A two-dimensional donor in a disc with a magnetic field and a Neumann wall: Temple and Lehmann bounds

In effective atomic units, H = ½(−i∇ + A)² − 1/r acts in the 2D continuum region r < 0.5, with ∂ψ/∂r = 0 at r = 0.5. The vector potential A_φ = 8r describes a uniform field B = 16. States go as e^(imφ). Enclose E, the lowest level with m = 0. Levels are counted within that sector.

Bounds, including intermediate ones, are rounded outwards (lower ones down, upper ones up). Gaps and percentages come from the printed numbers.

If E < ρ ≤ E₂, the second level, then (H − E)(H − ρ) ≥ 0. That gives Temple's E ≥ ⟨H⟩ − variance/(ρ − ⟨H⟩) whenever ⟨H⟩ < ρ. Here ½(m/r + A_φ)² = 32r². A polynomial with one node whose local energy Hψ/ψ is proved to exceed 24 shows that E₂ does too. Take ρ = 24.

Put r = ½x and write the radial function as f(x). On 0 < x < 1,
  Hf = [−2x f″ − 2f′ − (2 − 8x³)f]/x.
The measure is x dx, and f needs f′(1) = 0. In two dimensions ⟨H²⟩ diverges without the cusp f′(0) = −f(0), so that is imposed too. The first three basis functions are
  f₁ = 2 − 2x + x²,  Hf₁ = −4 − 2x + 16x² − 16x³ + 8x⁴
  f₂ = 3x² − 2x³,  Hf₂ = −24 + 30x + 4x² + 24x⁴ − 16x⁵
  f₃ = 4x³ − 3x⁴,  Hf₃ = −72x + 88x² + 6x³ + 32x⁵ − 24x⁶
i, j | ⟨fᵢ, fⱼ⟩ | ⟨fᵢ, Hfⱼ⟩ | ⟨Hfᵢ, Hfⱼ⟩
1, 1 | 7/10 | −27/35 | 643/315
1, 2 | 8/21 | −44/315 | 5785/693
2, 2 | 2/7 | 209/105 | 200929/3465
1, 3 | 269/840 | −2/45 | 1030/99
2, 3 | 43/168 | 4987/2310 | 3080698/45045
3, 3 | 7/30 | 958/385 | 1229627/12870

Alone, f₁ has ⟨H⟩ = −54/49 ≈ −1.10204 and variance 1.7016. Subtracting 1.7016/25.102 ≈ 0.06779 gives E ≥ −1.1699.
The 2×2 secular equation 10890ε² − 253887ε − 308594 = 0 has roots −1.1579 and 24.472 (rounded up), so E ≤ −1.1579. Lehmann's vector, which maximizes the Temple bound, is near
  f = 5f₁ − f₂ = 10 − 10x + 2x² + 2x³,
  Hf = 4 − 40x + 76x² − 80x³ + 16x⁴ + 16x⁵,
with ⟨H⟩ = −10016/8805 ≈ −1.13754 and variance 0.5336. Subtracting 0.5336/25.14 ≈ 0.02123 gives E ≥ −1.1588.
The 3×3 secular equation ε³ − 117.197ε² + 2133.13ε + 2630.16 ≈ 0 has roots −1.1585, 24.082 and 94.275 (rounded up), so E ≤ −1.1585. Lehmann's vector is near
  f = 22f₁ − 2f₂ − f₃ = 44 − 44x + 16x² + 3x⁴,
  Hf = −40 − 32x + 256x² − 358x³ + 128x⁴ + 24x⁶,
with ⟨H⟩ = −71408/61653 ≈ −1.1582243 and variance 0.009586. Subtracting 0.009586/25.16 ≈ 0.0003810 gives E ≥ −1.158606.

More polynomials close the gap, which is given relative to Δ = E₂ − E ≈ 25.2:
functions | Ritz upper | Temple with Ritz's vector | Lehmann lower | gap/Δ | seconds
1 | −1.102 | −1.170 | −1.170 | 0.0027 | 0.001
2 | −1.15796 | −1.16051 | −1.15875 | 3.1e-5 | 0.004
3 | −1.158537 | −1.158608 | −1.158603 | 2.6e-6 | 0.004
4 | −1.158538 | −1.158591 | −1.158581 | 1.7e-6 | 0.008
6 | −1.1585414145 | −1.1585414206 | −1.1585414197 | 2.1e-10 | 0.009

At ρ = 24, raising the lower bound from −1.158603 to −1.1585414197 closes 93% of the 3-function gap.

The sector's lowest level of H + gr² is concave in g, with slope ⟨r²⟩. Local-energy bounds put it above −1.06304 at g = 1, above −1.25446 at g = −1 and below −1.15854 at g = 0. The two chords give 0.09550 ≤ ⟨r²⟩ ≤ 0.09592.